The monomer–dimer gas on a three-dimensional net with coordination 3, 6, 7 and 8

The infinite net has sites A, B, C and D in each cell (r₁,r₂,r₃). The bonds are A–A(0,1,0), A–A(0,0,1), A–B, A–B(0,−1,0), A–C, A–C(0,−1,0), B–B(0,0,1), B–D, B–D(0,−1,0), C–C(0,1,0), C–C(0,0,1), C–D(−1,0,0) and their translates, where a bare letter means cell 0. Dimers cover bonds, no two sharing a site, with activity z = 1/2. Bound the pressure p = lim (ln Z)/N per site.

Bounds are rounded outwards (lower ones down, upper ones up). Gaps and percentages come from the printed numbers.

By Heilmann–Lieb the matching polynomial's roots are real, with squares x ≤ 4(8 − 1) = 28. So p is the mean of g(x) = ½ ln(1 + (1/2)x), whose derivatives alternate in sign. By Godsil, ⟨xᵏ⟩ counts closed walks of length 2k on the tree of self-avoiding paths.

From A, the paths of 1, 2, … steps number 8, 50, 270, 1410, 7382, and the closed walks of 2, 4, … steps 8, 8² + 4×7 + 2×5 + 2×6 = 114, 8³ + 2×8×50 + 4×7² + 2×5² + 2×6² + 270 = 1900, then 34134 and 641346.
From B, the paths of 1, 2, … steps number 6, 28, 156, 872, 4704, and the closed walks of 2, 4, … steps 6, 6² + 2×7 + 2×5 + 2×2 = 64, 6³ + 2×6×28 + 2×7² + 2×5² + 2×2² + 156 = 864, then 13396 and 227102.
From C, the paths of 1, 2, … steps number 7, 40, 228, 1252, 6666, and the closed walks of 2, 4, … steps 7, 7² + 2×7 + 4×6 + 2 = 89, 7³ + 2×7×40 + 2×7² + 4×6² + 2² + 228 = 1377, then 23531 and 426795.
From D, the paths of 1, 2, … steps number 3, 16, 90, 506, 2808, and the closed walks of 2, 4, … steps 3, 3² + 2×5 + 6 = 25, 3³ + 2×3×16 + 2×5² + 6² + 90 = 299, then 4319 and 69961.
With three rings of 3 bonds per cell, the mean first departs from that on the tree of all non-reversing paths at k = 3: 2229/2 − 6×3/4 = 1110.

For k = 0, 1, …, the moments mₖ = ⟨xᵏ⟩ begin 1, 6, 73, 1110, 18845, 341301, 6444856, 125260638. The means of (28 − x)xᵏ begin 22, 95, 934, 12235, 186359, 3111572.

A Gauss, Radau or Lobatto rule replaces the spectrum by a few weighted nodes with the same moments up to order K, fixing none, one or both ends of x's range as nodes. The others are the roots of a polynomial that is orthogonal under the weight which vanishes at those ends. The rule integrates a Hermite interpolant of g, whose remainder has one sign, so rules with a node at 0 give lower bounds and the others upper bounds.
K = 1: Lobatto gives (11/14) g(0) + (3/14) g(28), so p ≥ 0.290.
   Gauss gives g(6), so p ≤ 0.694.
K = 2: Radau gives (37/73) g(0) + (36/73) g(73/6), so p ≥ 0.482.
   Radau gives (484/521) g(95/22) + (37/521) g(28) ≈ 0.5343 + 0.0962, so p ≤ 0.631.
K = 3: Lobatto gives 0.4406 g(0) + 0.5318426 g(934/95) + 0.027541 g(28) ≈ 0 + 0.472708 + 0.037291, so p ≥ 0.509.
   Gauss, from the roots of 37x² − 672x + 1331, gives 0.7259 g(2.262) + 0.2741 g(15.90) ≈ 0.275 + 0.300, so p ≤ 0.575.
K = 4: Radau, from the roots of 1331x² − 32040x + 143585, gives 0.33783 g(0) + 0.49303 g(5.954) + 0.16914 g(18.12) ≈ 0 + 0.340 + 0.195, so p ≥ 0.535.
   Radau, from the roots of 11523x² − 180440x + 289969, gives 0.66555 g(1.8181) + 0.3231 g(13.84) + 0.01136 g(28) ≈ 0.2152 + 0.3343 + 0.0154, so p ≤ 0.565.
K = 5: Lobatto, from the roots of 289969x² − 6276615x + 24364081, gives 0.3087 g(0) + 0.4791 g(5.069) + 0.2076 g(16.58) + 0.004635 g(28) ≈ 0 + 0.3024 + 0.2314 + 0.0063, so p ≥ 0.540.
   Gauss, from the roots of 48508x³ − 1441707x² + 10209652x − 9857181, gives 0.5417 g(1.143) + 0.3428 g(9.154) + 0.1155 g(19.42) ≈ 0.122 + 0.295 + 0.137, so p ≤ 0.554.

Gaps are relative to the last row's midpoint, p ≈ 0.548, and K = 9 is skipped.
K | p ≥ | p ≤ | gap/p
6 | 0.5452 | 0.5519 | 1.2%
7 | 0.5462 | 0.5495 | 0.60%
8 | 0.5474 | 0.5491 | 0.31%
10 | 0.54793 | 0.54835 | 0.077%
These rules and 10 exact moments took 4 s. The Mayer series begins 3/2 − 73/16 + 185/8 − 18845/128 ≈ −127.2, with growing terms. At K = 8, knowing only x ≤ 56 gives p ≤ 0.5493, and having no ceiling p ≤ 0.5495, which multiply the gap by 1.1 and 1.2.

The covered share of the sites is ρ = ⟨zx/(1 + zx)⟩. Its derivatives in x alternate too, and the rules without the top node are Padé approximants. These are the first few.
ρ ≤ 6z/(1 + 6z) = 0.7500
ρ ≥ 36z/(6 + 73z) ≥ 0.4235
ρ ≤ (222z + 1331z²)/(37 + 672z + 1331z²) ≤ 0.6288
ρ ≥ (7986z + 95077z²)/(1331 + 32040z + 143585z²) ≥ 0.5213
ρ ≤ (291048z + 5109158z² + 9857181z³)/(48508 + 1441707z + 10209652z² + 9857181z³) ≤ 0.5831
K = 10 gives 0.5604 ≤ ρ ≤ 0.5631. The Bethe approximation, which ignores rings, gives p ≈ 0.54843, and that lies 0.015% of p above the upper bound.